Classical spins with off-diagonal and pseudo-dipolar terms on the pyrochlore lattice, with J₁, Γ₁, J₂ and P₂

The infinite pyrochlore lattice has sites (0,0,0), (1,1,0), (1,0,1), (0,1,1), repeated with periods (2,2,0), (2,0,2) and (0,2,2), with metric R² = x² + y² + z². Each site has a classical unit vector S in three dimensions, and each pair of class 1 has the energy J₁ S·S′ − Γ₁ n_αn_β(S_αS′_β + S_βS′_α) and each pair of class 2 has the energy J₂ S·S′ + P₂(n·S)(n·S′). For the separation (x, y, z) from S to S′, n is the shortest integer vector along it, and α, β are the axes on which n is not zero.

class | R² | example | pairs per site
1 | 2 | (0,0,0) to (1,1,0) | 3
2 | 6 | (0,0,0) to (2,−1,1) | 6

Bound the ground-state energy per site, E₀, for (J₁, Γ₁, J₂, P₂) = (−2, −4, 1, −2), (1, −6, −3, 2), (−3, 2, 1, 1) and (1, 3, −2, 1).

Decimal bounds are rounded outwards (lower ones down, upper ones up). Gaps come from the printed bounds.

The Luttinger–Tisza method relaxes |S| = 1 on every site to ⟨|S|²⟩ = 1 on average. The energy is then a quadratic form in Fourier modes, so E₀ ≥ min λ(k), where λ is the lowest eigenvalue of Λ = ½ Σ M e^(ik·r), summed over the separations r from one sublattice to another, with M the matrix of a bond S·MS′. Here k·r = ux + vy + wz, and the sublattices are those of (0,0,0), (0,1,1), (1,0,1) and (1,1,0). The entries of Λ are too long to list.

Symmetric points of the zone, with some exact eigenvalues, are:
k₁ = (0°, 0°, 0°): −J₁ − Γ₁ − 2J₂ − 10P₂ (×3), 2P₂ − J₁ − Γ₁ − 2J₂ (×2), 2Γ₁ + 8P₂ − J₁ − 2J₂, and six more
k₂ = (90°, 0°, 0°): J₁ − 2J₂ − 8P₂ (×2), J₁ + Γ₁ − 2J₂ − 4P₂ (×2), J₁ − Γ₁ − 2J₂ (×2), Γ₁ + 2J₂ − J₁ (×2), 2J₂ + 4P₂ − J₁ − Γ₁ (×2), 2J₂ + 8P₂ − J₁ (×2)
k₃ = (90°, 45°, 0°)
k₄ = (45°, 45°, 45°): −J₁ − Γ₁ − 8P₂, 0 (×3), and eight more

For (−2, −4, 1, −2), the largest singular value of M is 6 in class 1 and 11 in class 2, so term by term E₀ ≥ −3·6 − 6·11 = −84.
In floating point, λ = −27.5959, −12, −15.7702, −18.8107 at the symmetric points. The least found is −27.5959, at k₁. A grid of N steps along each reciprocal period misses at most B(2π/N)²/8, where B sums bounds on Λ's second derivatives in those phases. With B = 81, the grids N = 8, 64, 8192 (refined only where needed, in interval arithmetic) each have the least λ = −27.5959, and so prove E₀ ≥ −33.9, −27.694, −27.5960, in 4 s.
Noncoplanar spins with periods (2,2,0), (2,0,2), (0,2,2), pointing along [−214,953,−214] at (0,0,0); [−214,953,214] at (1,1,0); [214,953,214] at (1,0,1); [214,953,−214] at (0,1,1), have energies per site, coupling by coupling, of (−5.26712, −3.63016, 5.26712, −23.96575) and E ≤ −27.5959. So −27.5960 ≤ E₀ ≤ −27.5959. Relative to the size of the upper bound, the gaps were 204% (terms) and 0.00036% (Luttinger–Tisza, all from the grid and rounding).

For (1, −6, −3, 2), the largest singular value of M is 7 in class 1 and 9 in class 2, so term by term E₀ ≥ −3·7 − 6·9 = −75.
Here λ = −13.3578, −13, −22.0597, −27.3743 at the symmetric points. The least found is −27.3758, at k = (48.9°, 48.9°, 37.2°). With B = 303/4, the grids N = 8, 64, 128 have the least λ = −27.3743, −27.3756, −27.3757, and so prove E₀ ≥ −33.3, −27.467, −27.399, in 20 s. The eigenvector there would need |S|² in about the ratio 0.04 : 0.98 : 0.98 : 1 on the sublattices.
Noncoplanar spins, optimized in the 32-site cell with periods (4,4,0), (4,0,4), (0,4,4) (directions not listed), have energies (1.8459, −6.8479, 0, −21.5157) and E ≤ −26.5177. So −27.399 ≤ E₀ ≤ −26.5177. The gaps were 183% (terms) and 3.3% (Luttinger–Tisza).

For (−3, 2, 1, 1), the largest singular value of M is 5 in class 1 and 7 in class 2, so term by term E₀ ≥ −3·5 − 6·7 = −57.
Here λ = −11, −13, −13.7310, −14.3427 at the symmetric points. The least found is −15.3740, at k = (63.2°, 63.2°, 0°). With B = 213/4, the grids N = 8, 64, 8192 have the least λ = −15.1681, −15.3700, −15.3740, and so prove E₀ ≥ −19.3, −15.435, −15.3741, in 30 s. The eigenvector there would need |S|² = (1.14, 0.86, 0.86, 1.14) on the sublattices.
Coplanar spins, optimized in the 12-site cell with periods (2,0,2), (0,4,0), (−2,2,4) (directions not listed), have energies (−2.83209, 1.87670, −1.41119, −12.21751) and E ≤ −14.5840. So −15.3741 ≤ E₀ ≤ −14.5840. The gaps were 291% (terms) and 5.4% (Luttinger–Tisza).

For (1, 3, −2, 1), the largest singular value of M is 4 in class 1 and 4 in class 2, so term by term E₀ ≥ −3·4 − 6·4 = −36.
Here λ = −10, −4, −7.1223, −12 at the symmetric points. The least found is −12, at k₄. With B = 39, the grids N = 8, 64, 8192 each have the least λ = −12, and so prove E₀ ≥ −15.1, −12.047, −12.0001, in 10 s. The eigenvector at (45°, 45°, 45°) would need |S|² = (0, 4/3, 4/3, 4/3) on the sublattices.
Noncoplanar spins, optimized in the 16-site cell with periods (2,0,2), (2,4,−2), (−2,4,2) (directions not listed), have energies (−0.9038, −2.7418, 0, −6.9269) and E ≤ −10.5725. So −12.0001 ≤ E₀ ≤ −10.5725. The gaps were 241% (terms) and 14% (Luttinger–Tisza).